Ground-state bootstrap of a ring of quartic oscillators with one diagonal

On the whole of ℝ⁴, with ħ = 1, H = ½(p_x² + p_y² + p_z² + p_w²) + V and
  V = 0.1(x⁴ + y⁴ + z⁴ + w⁴) + 0.25[(x − w)⁴ + (x − y)⁴ + (x − z)⁴ + (y − z)⁴ + (z − w)⁴].
Bound the ground energy E₀ on both sides.

Bounds, including derived ones, are rounded outwards (lower ones down, upper ones up). Widths, growth factors and percentages come from the printed numbers, and keep two significant digits.

Expanded, V = 0.85x⁴ − x³y − x³z − x³w + 1.5x²y² + 1.5x²z² + 1.5x²w² − xy³ − xz³ − xw³ + 0.6y⁴ − y³z + 1.5y²z² − yz³ + 0.85z⁴ − z³w + 1.5z²w² − zw³ + 0.6w⁴. The ground state is invariant under (x, y, z, w) → (−x, −y, −z, −w), (y, w) → (w, y) and (x, z) → (z, x). The partial derivatives of V are
  V_x = 3.4x³ − 3x²y − 3x²z − 3x²w + 3xy² + 3xz² + 3xw² − y³ − z³ − w³
  V_y = −x³ + 3x²y − 3xy² + 2.4y³ − 3y²z + 3yz² − z³
  V_z = −x³ + 3x²z − 3xz² − y³ + 3y²z − 3yz² + 3.4z³ − 3z²w + 3zw² − w³
  V_w = −x³ + 3x²w − 3xw² − z³ + 3z²w − 3zw² + 2.4w³
Stationarity, ⟨[H, O]⟩ = 0, gives
  O = xp_x: ⟨p_x²⟩ = 3.4⟨x⁴⟩ − 3⟨x³y⟩ − 3⟨x³z⟩ − 3⟨x³w⟩ + 3⟨x²y²⟩ + 3⟨x²z²⟩ + 3⟨x²w²⟩ − ⟨xy³⟩ − ⟨xz³⟩ − ⟨xw³⟩
  O = yp_y: ⟨p_y²⟩ = −⟨x³y⟩ + 3⟨x²y²⟩ − 3⟨xy³⟩ + 2.4⟨y⁴⟩ − 3⟨y³z⟩ + 3⟨y²z²⟩ − ⟨yz³⟩
  O = xp_y − yp_x: −⟨x⁴⟩ − 0.4⟨x³y⟩ + 3⟨x²yz⟩ + 3⟨x²yw⟩ − 0.6⟨xy³⟩ − 3⟨xy²z⟩ − 3⟨xyw²⟩ − ⟨xz³⟩ + ⟨y⁴⟩ + ⟨yz³⟩ + ⟨yw³⟩ = 0
  O = xp_w − wp_x: −⟨x⁴⟩ − 0.4⟨x³w⟩ + 3⟨x²yw⟩ + 3⟨x²zw⟩ − 3⟨xy²w⟩ − ⟨xz³⟩ − 3⟨xzw²⟩ − 0.6⟨xw³⟩ + ⟨y³w⟩ + ⟨z³w⟩ + ⟨w⁴⟩ = 0
  O = yp_z − zp_y: −⟨x³y⟩ + ⟨x³z⟩ + 3⟨xy²z⟩ − 3⟨xyz²⟩ − ⟨y⁴⟩ + 0.6⟨y³z⟩ + 0.4⟨yz³⟩ − 3⟨yz²w⟩ + 3⟨yzw²⟩ − ⟨yw³⟩ + ⟨z⁴⟩ = 0
  O = zp_w − wp_z: −⟨x³z⟩ + ⟨x³w⟩ + 3⟨xz²w⟩ − 3⟨xzw²⟩ + ⟨y³w⟩ − 3⟨y²zw⟩ + 3⟨yz²w⟩ − ⟨z⁴⟩ − 0.4⟨z³w⟩ − 0.6⟨zw³⟩ + ⟨w⁴⟩ = 0
So E₀ = ⟨ε⟩, with ε = 2.55x⁴ − 3x³y − 3x³z − 3x³w + 4.5x²y² + 4.5x²z² + 4.5x²w² − 3xy³ − 3xz³ − 3xw³ + 1.8y⁴ − 3y³z + 4.5y²z² − 3yz³ + 2.55z⁴ − 3z³w + 4.5z²w² − 3zw³ + 1.8w⁴.

Every state has ⟨O†O⟩ ≥ 0, and the ground state also has ⟨O†[H, O]⟩ ≥ 0, as O cannot lower its energy. For O = ∂_x + W, with a polynomial W, these are ⟨P⟩ ≥ 0 and ⟨N⟩ ≥ 0, where
  P = xV_x + W² − W_x, N = ½V_xx − 2WV_x + 0.5|∇W|², and likewise in the other variables.

From below:
  O = ∂_x + 1.6x − 0.3y − 0.4z − 0.3w: P₁ = 3.4x⁴ − 3x³y − 3x³z − 3x³w + 3x²y² + 3x²z² + 3x²w² − xy³ − xz³ − xw³ + 2.56x² − 0.96xy − 1.28xz − 0.96xw + 0.09y² + 0.24yz + 0.18yw + 0.16z² + 0.24zw + 0.09w² − 1.6
  O = ∂_y − 0.3x + 1.3y − 0.3z − 0.1w: P₂ = −x³y + 3x²y² − 3xy³ + 2.4y⁴ − 3y³z + 3y²z² − yz³ + 0.09x² − 0.78xy + 0.18xz + 0.06xw + 1.69y² − 0.78yz − 0.26yw + 0.09z² + 0.06zw + 0.01w² − 1.3
  O = ∂_z − 0.4x − 0.3y + 1.6z − 0.3w: P₃ = −x³z + 3x²z² − 3xz³ − y³z + 3y²z² − 3yz³ + 3.4z⁴ − 3z³w + 3z²w² − zw³ + 0.16x² + 0.24xy − 1.28xz + 0.24xw + 0.09y² − 0.96yz + 0.18yw + 2.56z² − 0.96zw + 0.09w² − 1.6
  O = ∂_w − 0.3x − 0.1y − 0.3z + 1.3w: P₄ = −x³w + 3x²w² − 3xw³ − z³w + 3z²w² − 3zw³ + 2.4w⁴ + 0.09x² + 0.06xy + 0.18xz − 0.78xw + 0.01y² + 0.06yz − 0.26yw + 0.09z² − 0.78zw + 1.69w² − 1.3
  ε − 0.5P₁ − 0.5P₂ − 0.5P₃ − 0.5P₄ = 0.85x⁴ − x³y − x³z − x³w + 1.5x²y² + 1.5x²z² + 1.5x²w² − xy³ − xz³ − xw³ + 0.6y⁴ − y³z + 1.5y²z² − yz³ + 0.85z⁴ − z³w + 1.5z²w² − zw³ + 0.6w⁴ − 1.45x² + 0.72xy + 1.1xz + 0.72xw − 0.94y² + 0.72yz + 0.08yw − 1.45z² + 0.72zw − 0.94w² + 2.9
This is 2.04 plus a sum of squares, whose exact Gram matrix has size 11.
Hence E₀ ≥ 2.04.

From above:
  O = ∂_x + 2.6x − 0.16y − 0.16z − 0.16w: N₅ = −17.68x⁴ + 16.688x³y + 16.688x³z + 16.688x³w − 16.56x²y² − 1.92x²yz − 1.92x²yw − 16.56x²z² − 1.92x²zw − 16.56x²w² + 6.16xy³ + 0.96xy²z + 0.96xy²w + 0.96xyz² + 0.96xyw² + 6.16xz³ + 0.96xz²w + 0.96xzw² + 6.16xw³ − 0.32y⁴ − 0.32y³z − 0.32y³w − 0.32yz³ − 0.32yw³ − 0.32z⁴ − 0.32z³w − 0.32zw³ − 0.32w⁴ + 5.1x² − 3xy − 3xz − 3xw + 1.5y² + 1.5z² + 1.5w² + 3.4184
  O = ∂_y − 0.16x + 2.3y − 0.16z − 0.05w: N₆ = −0.32x⁴ + 5.56x³y − 0.32x³z − 0.1x³w − 14.76x²y² + 0.96x²yz + 0.3x²yw + 14.568xy³ − 1.92xy²z − 0.3xy²w + 0.96xyz² − 0.32xz³ − 11.04y⁴ + 14.568y³z + 0.24y³w − 14.76y²z² − 0.3y²zw + 5.56yz³ + 0.3yz²w − 0.32z⁴ − 0.1z³w + 1.5x² − 3xy + 3.6y² − 3yz + 1.5z² + 2.67185
  O = ∂_z − 0.16x − 0.16y + 2.6z − 0.16w: N₇ = −0.32x⁴ − 0.32x³y + 6.16x³z − 0.32x³w + 0.96x²yz − 16.56x²z² + 0.96x²zw − 0.32xy³ + 0.96xy²z − 1.92xyz² + 16.688xz³ − 1.92xz²w + 0.96xzw² − 0.32xw³ − 0.32y⁴ + 6.16y³z − 0.32y³w − 16.56y²z² + 0.96y²zw + 16.688yz³ − 1.92yz²w + 0.96yzw² − 0.32yw³ − 17.68z⁴ + 16.688z³w − 16.56z²w² + 6.16zw³ − 0.32w⁴ + 1.5x² − 3xz + 1.5y² − 3yz + 5.1z² − 3zw + 1.5w² + 3.4184
  O = ∂_w − 0.16x − 0.05y − 0.16z + 2.3w: N₈ = −0.32x⁴ − 0.1x³y − 0.32x³z + 5.56x³w + 0.3x²yw + 0.96x²zw − 14.76x²w² − 0.3xyw² − 0.32xz³ + 0.96xz²w − 1.92xzw² + 14.568xw³ − 0.1yz³ + 0.3yz²w − 0.3yzw² + 0.24yw³ − 0.32z⁴ + 5.56z³w − 14.76z²w² + 14.568zw³ − 11.04w⁴ + 1.5x² − 3xw + 1.5z² − 3zw + 3.6w² + 2.67185
  −ε − 0.19N₅ − 0.22N₆ − 0.19N₇ − 0.22N₈ = 1.0108x⁴ − 1.31112x³y − 1.20032x³z − 1.31112x³w + 1.8936x²y² − 0.0288x²yz + 0.2328x²yw + 1.7928x²z² − 0.0288x²zw + 1.8936x²w² − 1.31456xy³ + 0.0576xy²z − 0.1164xy²w − 0.0288xyz² − 0.1164xyw² − 1.20032xz³ − 0.0288xz²w + 0.0576xzw² − 1.31456xw³ + 0.7504y⁴ − 1.31456y³z + 0.0688y³w + 1.8936y²z² − 0.1164y²zw − 1.31112yz³ + 0.2328yz²w − 0.1164yzw² + 0.0688yw³ + 1.0108z⁴ − 1.31112z³w + 1.8936z²w² − 1.31456zw³ + 0.7504w⁴ − 1.914x² + 1.23xy + 1.14xz + 1.23xw − 1.362y² + 1.23yz − 1.914z² + 1.23zw − 1.362w² − 2.474606
This is −3.87 plus a sum of squares, whose exact Gram matrix has size 11.
Hence E₀ ≤ 3.87.

Give weight 1 to x, y, z and w and weight 2 to each momentum. Both conditions, for all O up to a total weight, and stationarity, for products of two such O, form a semidefinite program in the moments. Its least and greatest ⟨H⟩ bound E₀, and its duals are checked exactly. The width between the bounds is relative to the zero-point energy, E₀ − min V ≈ 2.68.

constraints | free moments | lower | upper | width | seconds
⟨V⟩ with position moments only | 19 | 0 | none | — | 0.07
weight 2, without ⟨O†[H, O]⟩ ≥ 0 | 18 | 2.12 | none | — | 0.08
weight 2 (19 operators) | 18 | 2.12 | 3.48 | 0.51 | 0.1
weight 3 (55 operators) | 56 | 2.6761 | 2.738 | 0.023 | 0.5
weight 4 (140 operators) | 138 | 2.680163 | 2.68091 | 2.8×10⁻⁴ | 5
weight 5 (316 operators) | 322 | 2.68018715 | 2.68018808 | 3.5×10⁻⁷ | 95

Trial states give E₀ ≤ 2.98 (Hartree product) and E₀ ≤ 2.68018740 (15 oscillator states a variable). The bootstrap's upper bound passes the first at weight 3.

With constraints left out at weight 3, each bound's distance from the opposite end of the best interval, [2.68018715, 2.68018740], grows by the factor in brackets:

restriction | lower | upper
no O above weight 2 mixes variables | 2.47 (×51) | 3.04 (×6.2)
no O above weight 2 mixes three variables | 2.6758 (×1.1) | 2.738 (×1.0)
⟨O†[H, O]⟩ ≥ 0 only to weight 2, stationarity kept | 2.12 (×140) | 3.48 (×14)
no O of weight 3 acts on x or z | 2.33 (×86) | 3.28 (×10)
no O of weight 3 acts on y or w | 2.32 (×88) | 3.32 (×11)

The same constraints bound other means. The further columns are uncertified.

mean of | certified at weight 3 | a loose optimum at weight 2, without ⟨O†[H, O]⟩ ≥ 0 | Hartree product state
x² | [0.345, 0.359] | 0.42 | 0.23
y² | [0.379, 0.396] | 0.48 | 0.28
xy | [0.1338, 0.1433] | 0.16 | 0 within 10⁻⁴
yw | [0.091, 0.110] | 0.11 | 0 within 10⁻⁴
x⁴ | [0.350, 0.377] | 0.41 | 0.15
p_x² | [0.963, 0.987] | 0.78 | 1.08

The covariance of x and y is in [0.1338, 0.1433], so they are correlated. The variance of x is at least 0.345, so the dipole sum rule makes its polarizability at least 4 × 0.345² ≥ 0.476. A Gaussian with variances 0.23, 0.27, 0.23 and 0.27 gives E₀ ≤ 2.998, above the best upper bound by 12% of the zero-point energy.